Density-matrix bounds for H₂PSi⁻ as its P–H bonds stretch, (8e, 7o)

The model geometry is planar C2v, with these bond lengths in Å: Si–P 2.08; each P–H 1.46. Angle: H1–P–H2 94°. From there P–H1 and P–H2 are set to r = 1.2, 1.46, 1.8, 2.1, 2.5, 2.9 and 3.6 Å, the pieces moving rigidly. At each point H is the Coulomb Hamiltonian of 8 electrons in the 7 natural orbitals of a ¹A₁ CASSCF/cc-pVDZ solution, with 12 inner orbitals (7 a₁, 2 b₁, 3 b₂) kept full. This finite model is defined by its integrals in double precision, and its lower bounds say nothing about the continuum.

Orbitals at 1.46 Å (C2v labels; main atomic weights):
1 (a₁): σ(Si–P); P 3s 44%, Si 3p 36%
2 (a₁): σ(P–H); H 1s 45%, P 3p 35%
3 (b₂): σ(P–H); H 1s 63%, P 3p 31%
4 (b₁): π(Si–P); P 3p 81%, Si 3p 18%
5 (b₁): π*(Si–P); Si 3p 58%, P 3p 16%, non-valence 26%
6 (a₁): σ*(P–H); H 1s 48%, P 3s 25%
7 (b₂): σ*(P–H); P 3p 47%, H 1s 36%

E(r) is H's lowest singlet eigenvalue, in millihartree (mEh) from −630.743 hartree. The correlation energy will mean its depth below the restricted Hartree–Fock solution of H that is reached from Φ, the closed-shell determinant of these orbitals with most weight in that state. How do the lower bounds hold up along this path, and do MP2 or coupled cluster fall below them?

Energy bounds are rounded outwards (lower ones down, upper ones up), and MP2, CCSD and CCSD(T) energies towards E. The bounds' gaps, and the percentages that follow, come from the printed numbers.

⟨H⟩ is linear in the one- and two-electron density matrices (the moments), so its minimum under conditions that every state obeys is a lower bound, here certified in interval arithmetic. The minimizing moments are called the optimum. With annihilators a, occupations n = a†a and their total N, ⟨B†B⟩ ≥ 0 for any linear combination B of monomials aa (D), a†a† (Q) or a†a (G). For aaa (T1) or a†aa (T2), the three-electron terms cancel in ⟨B†B + BB†⟩ ≥ 0. The moments are spin-invariant, and obey the sum rules ⟨X(N − 8)⟩ = ⟨XS_z⟩ = 0 for X = 1 or a†a.

Full CI gives the trial state Ψ (¹A₁), which is numerically exact, so the gaps below are the lower bounds' own slack.
r | natural occupations | weight of Φ | correlation energy | E ≤
1.2 Å | 2.00 1.99 1.98 1.97 0.02 0.02 0.01 | 0.97 | 39.7 | 19.538
1.46 Å | 1.99 1.98 1.97 1.97 0.03 0.03 0.02 | 0.96 | 45.5 | −46.005
1.8 Å | 1.99 1.95 1.95 1.93 0.09 0.05 0.04 | 0.91 | 65.9 | −6.932
2.1 Å | 1.98 1.93 1.92 1.78 0.24 0.08 0.07 | 0.82 | 94.1 | 38.186
2.5 Å | 1.98 1.94 1.90 1.26 0.75 0.11 0.07 | 0.56 | 157 | 63.766
2.9 Å | 2.00 1.96 1.89 1.02 0.98 0.11 0.03 | 0.47 | 249 | 60.648
3.6 Å | 2.00 1.96 1.89 1.00 1.00 0.12 0.03 | 0.46 | 295 | 58.584

Lower bounds, with each gap as a share of the correlation energy:
r | DQ | DQG | DQG+T1 | DQG+T1+T2
1.2 Å | −92.1 (281%) | 12.53 (18%) | 17.40 (5.4%) | 19.448 (0.23%)
1.46 Å | −104.6 (129%) | −52.34 (14%) | −47.765 (3.9%) | −46.085 (0.18%)
1.8 Å | −86.3 (120%) | −14.36 (11%) | −9.28 (3.6%) | −7.098 (0.25%)
2.1 Å | −94.1 (141%) | 28.90 (9.9%) | 34.01 (4.4%) | 37.805 (0.40%)
2.5 Å | −167 (147%) | 52.81 (7.0%) | 58.51 (3.3%) | 63.089 (0.43%)
2.9 Å | −232 (118%) | 57.06 (1.4%) | 59.415 (0.50%) | 60.497 (0.061%)
3.6 Å | −209 (91%) | 56.926 (0.56%) | 58.174 (0.14%) | 58.548 (0.012%)
mean seconds | 0.1 | 0.2 | 0.4 | 1.7

Next is the DQG optimum, uncertified. An eigenvalue is the least value of a condition's mean square over B with coefficients of norm 1 (– if above −10⁻⁵).
r | DQG gap | largest difference from Ψ's occupations | T1 eigenvalue | T2 eigenvalue | gap closed by T1
1.2 Å | 7.008 | 0.0058 | −0.0038 | −0.0059 | 69%
1.46 Å | 6.335 | 0.0075 | −0.0056 | −0.0078 | 72%
1.8 Å | 7.428 | 0.012 | −0.0097 | −0.013 | 68%
2.1 Å | 9.286 | 0.021 | −0.015 | −0.031 | 55%
2.5 Å | 10.956 | 0.056 | −0.019 | −0.035 | 52%
2.9 Å | 3.588 | 0.021 | −0.014 | −0.022 | 66%
3.6 Å | 1.658 | 0.0084 | −0.013 | −0.024 | 75%

At 1.46 Å, Ψ has the leading weights |2222000⟩ 0.957, |2220200⟩ 0.013, |2112011⟩ 0.0094 (digits are occupations of that point's natural orbitals, in order). The DQG optimum violates T1, for example on orbitals 2 [σ(P–H)], 4 [π(Si–P)] and 5 [π*(Si–P)]. Take B₁ = a₅↑a₂↓a₂↑ and B₂ = a₅↑a₄↓a₄↑ (braces are anticommutators).
rounded mean of | Ψ | DQG
{B₁†, B₁} = n₂↑n₂↓n₅↑ + (1−n₂↑)(1−n₂↓)(1−n₅↑) = 1 − n₂↑ − n₂↓ − n₅↑ + n₂↑n₂↓ + n₂↑n₅↑ + n₂↓n₅↑ | 0.019 | 0.012
{B₂†, B₂} = n₄↑n₄↓n₅↑ + (1−n₄↑)(1−n₄↓)(1−n₅↑) | 0.001 | 0.000
{B₁†, B₂} = [n₅↑ + (1−n₅↑)]a†₂↑a†₂↓a₄↓a₄↑ = a†₂↑a†₂↓a₄↓a₄↑ | 0.003 | 0.008
In the last column B₂ has a mean square of about zero, which by Cauchy–Schwarz leaves no room for such a cross term. For B = B₁ − 2B₂, ⟨B†B + BB†⟩ = 0.012 + 4×0.000 − 4×0.008 = −0.020, against 0.011 in Ψ. Alone, this 2×2 block gives E ≥ −51.99, closing 5.5% of the gap.

That optimum also violates T2, for example on orbitals 2 [σ(P–H)], 4 [π(Si–P)], 5 [π*(Si–P)] and 6 [σ*(P–H)]. Take B₁ = a†₆↓a₅↑a₂↑ and B₂ = a†₅↓a₅↑a₄↑.
rounded mean of | Ψ | DQG
{B₁†, B₁} = n₂↑n₅↑(1−n₆↓) + (1−n₂↑)(1−n₅↑)n₆↓ = n₆↓ + n₂↑n₅↑ − n₂↑n₆↓ − n₅↑n₆↓ | 0.0191 | 0.0128
{B₂†, B₂} = n₄↑n₅↑(1−n₅↓) + (1−n₄↑)(1−n₅↑)n₅↓ | 0.0021 | 0.0004
{B₁†, B₂} = −[n₅↑ + (1−n₅↑)]a†₂↑a†₅↓a₆↓a₄↑ = −a†₂↑a†₅↓a₆↓a₄↑ | 0.0048 | 0.0054
In the last column the cross term's size exceeds the Cauchy–Schwarz limit √(0.0128×0.0004) = 0.0023. For B = B₁ − 2B₂, ⟨B†B + BB†⟩ = 0.0128 + 4×0.0004 − 4×0.0054 = −0.0072, against 0.0083 in Ψ. Alone, this 2×2 block gives E ≥ −52.25, closing 1.4% of the gap.

At 2.5 Å, where the DQG gap is largest in mEh, Ψ has the leading weights |2222000⟩ 0.564, |2220200⟩ 0.321, |2121101⟩ 0.045. The DQG optimum violates T2, for example on orbitals 3 [π(Si–P)], 5 [σ*(P–H)] and 6 [π*(Si–P)]. Take B₁ = a†₅↓a₆↑a₃↑ and B₂ = a†₆↓a₆↑a₅↑.
rounded mean of | Ψ | DQG
{B₁†, B₁} = n₃↑(1−n₅↓)n₆↑ + (1−n₃↑)n₅↓(1−n₆↑) = n₅↓ − n₃↑n₅↓ + n₃↑n₆↑ − n₅↓n₆↑ | 0.003 | 0.000
{B₂†, B₂} = n₅↑n₆↑(1−n₆↓) + (1−n₅↑)(1−n₆↑)n₆↓ | 0.003 | 0.000
{B₁†, B₂} = −[n₆↑ + (1−n₆↑)]a†₃↑a†₆↓a₅↓a₅↑ = −a†₃↑a†₆↓a₅↓a₅↑ | 0.000 | −0.013
In the last column B₁ has a mean square of about zero, which by Cauchy–Schwarz leaves no room for such a cross term. For B = B₁ + B₂, ⟨B†B + BB†⟩ = 0.000 + 0.000 − 2×0.013 = −0.026, against 0.006 in Ψ. Alone, this 2×2 block gives E ≥ 52.87, closing 0.5% of the gap.

That optimum also violates T1, for example on orbitals 3 [π(Si–P)], 4 [nonbonding], 5 [σ*(P–H)] and 6 [π*(Si–P)]. Take B₁ = a₆↓a₄↑a₃↑ and B₂ = a₅↓a₅↑a₄↑.
rounded mean of | Ψ | DQG
{B₁†, B₁} = n₃↑n₄↑n₆↓ + (1−n₃↑)(1−n₄↑)(1−n₆↓) = 1 − n₃↑ − n₄↑ − n₆↓ + n₃↑n₄↑ + n₃↑n₆↓ + n₄↑n₆↓ | 0.007 | 0.013
{B₂†, B₂} = n₄↑n₅↑n₅↓ + (1−n₄↑)(1−n₅↑)(1−n₅↓) | 0.004 | −0.001
{B₁†, B₂} = −[n₄↑ + (1−n₄↑)]a†₃↑a†₆↓a₅↓a₅↑ = −a†₃↑a†₆↓a₅↓a₅↑ | 0.000 | −0.013
The last column's −0.001 for B₂ is already impossible, and the cross term makes it worse. For B = B₁ + B₂, ⟨B†B + BB†⟩ = 0.013 − 0.001 − 2×0.013 = −0.014, against 0.011 in Ψ. Alone, this 2×2 block gives E ≥ 52.86, closing 0.5% of the gap.

At 3.6 Å, Ψ has the leading weights |2222000⟩ 0.464, |2220200⟩ 0.463, |2202020⟩ 0.027. The DQG optimum violates T1, for example on orbitals 2 [on Si], 5 [nonbonding] and 7 [in-plane π*(Si–P)]. For B = a₇↑a₅↑a₂↓, {B†, B} = n₂↓n₅↑n₇↑ + (1−n₂↓)(1−n₅↑)(1−n₇↑) = 1 − n₂↓ − n₅↑ − n₇↑ + n₂↓n₅↑ + n₂↓n₇↑ + n₅↑n₇↑ has the mean 0.001 in Ψ, but −0.004 in that optimum. Alone, this inequality gives E ≥ 56.932, closing 0.4% of the gap.

MP2, CCSD (iterated from the CISD amplitudes) and CCSD(T) are floating-point values for the same H, on the restricted Hartree–Fock solution that Φ relaxes to. A value below a lower bound is marked with the first rung that shows it. Unmarked values lie above E.
r | HOMO–LUMO gap (hartree) | MP2 | CCSD | CCSD(T)
1.2 Å | 0.64 | 28.4 | 19.85 | 19.628
1.46 Å | 0.53 | −30.1 | −45.75 | −45.937
1.8 Å | 0.48 | 19.2 | −6.10 | −6.68
2.1 Å | 0.36 | 80.5 | 41.4 | 39.24
2.5 Å | 0.22 | 141.3 | 69.9 | 61.84 < DQG+T1+T2
2.9 Å | 0.14 | 130.2 | 61.91 | 59.37 < DQG+T1
3.6 Å | 0.07 | −0.7 < DQG | 58.728 | 58.471 < DQG+T1+T2
CCSD(T) is below this H's exact energy at 2.5 Å, 2.9 Å and 3.6 Å, at 2.5 Å by at least 63.089 − 61.84 = 1.249 mEh (0.80% of the correlation energy). MP2 is below this H's exact energy at 3.6 Å, by at least 58.548 − (−0.7) = 59.248 mEh (20% of the correlation energy).

One point's lower bound and another's upper bound enclose E(3.6 Å) − E(1.46 Å), which the trial energies put at 104.589.
conditions | at least | at most | width over that
DQG | 56.926 − (−46.005) = 102.931 | 58.584 − (−52.34) = 110.924 | 7.6%
DQG+T1 | 58.174 − (−46.005) = 104.179 | 58.584 − (−47.765) = 106.349 | 2.1%
DQG+T1+T2 | 58.548 − (−46.005) = 104.553 | 58.584 − (−46.085) = 104.669 | 0.11%
DQG proves that 1.46 Å is the lowest of these points in this orbital space, whereas DQ cannot rule out 1.2 Å, 1.8 Å, 2.1 Å, 2.5 Å, 2.9 Å or 3.6 Å.